Low levels of the soft-core Coulomb potential, bounded by tangent power laws

In the continuum in three dimensions, H = −½∇² + V(r) in atomic units, with V(r) = −1/√(r² + 25). A level (n,ℓ) has n radial nodes and angular momentum ℓ. Bound (0,0), (0,1), (1,0), (0,2), (1,1), (0,3), (0,4), (2,1) and (3,0), with errors relative to each level's binding energy.

Bounds are rounded outwards (lower ones down, upper ones up). Errors and gaps come from the printed numbers.

Here V′ = r/(25 + r²)^(3/2) is positive, and V″ = −(2r² − 25)/(25 + r²)^(5/2). If V is a convex function of h(r), each tangent c + a h lies below V and bounds every level from below, by min–max. Concavity gives upper bounds. Any contact radius t is valid. The tables round the best t, and give the tangent's a and c, the level in the potential a h, and the bound that results. Errors are measured from the middle of the node count's intervals, in the last table.

For h = −1/r, rV″ + 2V′ = 75r/(25 + r²)^(5/2) is positive, so V is convex in h. Then a = t³/(25 + t²)^(3/2) and c = −25/(25 + t²)^(3/2). The Coulomb levels give E ≥ c − 0.5a²/N², with N = n + ℓ + 1. This is best where t³V′ = t⁴/(25 + t²)^(3/2) equals N².
level | N | t | a | c | level of a h | lower | error
(0,0) | 1 | 4 | 0.2438 | −0.0952 | −0.0297 | −0.125 | 17%
(0,1) | 2 | 7.2 | 0.5541 | −0.03712 | −0.03838 | −0.0755 | 11%
(1,0) | 2 | 7.2 | 0.5541 | −0.03712 | −0.03838 | −0.0755 | 42%
(0,2) | 3 | 11.6 | 0.7744 | −0.01240 | −0.03332 | −0.0458 | 5.9%
(1,1) | 3 | 11.6 | 0.7744 | −0.01240 | −0.03332 | −0.0458 | 23%
(0,3) | 4 | 17.9 | 0.89342 | −0.003894 | −0.024944 | −0.02884 | 2.6%
(0,4) | 5 | 26 | 0.946985 | −0.001347 | −0.017936 | −0.01929 | 1.2%
(2,1) | 4 | 17.9 | 0.8934 | −0.00389 | −0.02494 | −0.0289 | 24%
(3,0) | 4 | 17.9 | 0.8934 | −0.00389 | −0.02494 | −0.0289 | 45%

For h = r², rV″ − V′ = −3r³/(25 + r²)^(5/2) is negative, so V is concave in h. Then a = 0.5/(25 + t²)^(3/2) and c = −0.5(50 + 3t²)/(25 + t²)^(3/2). The oscillator gives E ≤ c + M√(0.5a), with M = 4n + 2ℓ + 3. This is best where t³V′ = t⁴/(25 + t²)^(3/2) equals 0.25M².
level | M | t | a | c | level of a h | upper | error
(0,0) | 3 | 5.5 | 0.0012175 | −0.17136 | 0.07402 | −0.0973 | 9.1%
(0,1) | 5 | 9.2 | 0.0004355 | −0.13237 | 0.07378 | −0.0585 | 14%
(1,0) | 7 | 14.5 | 0.0001386 | −0.09433 | 0.05827 | −0.0360 | 32%
(0,2) | 7 | 14.5 | 0.0001386 | −0.09433 | 0.05827 | −0.0360 | 17%
(1,1) | 9 | 22 | 0.00004354 | −0.06540 | 0.04199 | −0.0234 | 37%
(0,3) | 9 | 22 | 0.00004354 | −0.06540 | 0.04199 | −0.0234 | 17%
(0,4) | 11 | 31 | 0.00001615 | −0.04737 | 0.03126 | −0.0161 | 16%
(2,1) | 13 | 43 | 6.163×10⁻⁶ | −0.03450 | 0.02282 | −0.0116 | 50%
(3,0) | 15 | 57 | 2.669×10⁻⁶ | −0.02615 | 0.01733 | −0.0088 | 56%

A validated node count gives the true levels. They are shown with the gap between the best bounds above, the uncertified mean radius, and the local power 1 + rV″/V′ there:
level | E between | envelope gap | ⟨r⟩ | power
(0,0) | −0.10709 and −0.10708 | 26% | 5.52 | 0.35
(0,1) | −0.06819 and −0.06818 | 25% | 9.10 | −0.30
(1,0) | −0.05318 and −0.05317 | 74% | 13.1 | −0.62
(0,2) | −0.04326 and −0.04325 | 23% | 13.9 | −0.66
(1,1) | −0.03737 and −0.03736 | 60% | 18.4 | −0.79
(0,3) | −0.028106 and −0.028105 | 19% | 20.5 | −0.83
(0,4) | −0.019067 and −0.019066 | 17% | 29.3 | −0.92
(2,1) | −0.02328 and −0.02327 | 74% | 30.7 | −0.92
(3,0) | −0.01998 and −0.01997 | 101% | 36.9 | −0.95

Of the eight steps between these levels in order of energy, the envelopes prove (0,0) < (0,1). Convexity in −1/r itself (Baumgartner–Grosse–Martin) puts (1,0) above (0,1), (1,1) above (0,2) and (3,0) above (2,1), in fact by 0.015, 0.0059 and 0.0033. Concavity in r² puts (1,0) below (0,2) and (1,1) below (0,3), in fact by 0.0099 and 0.0093.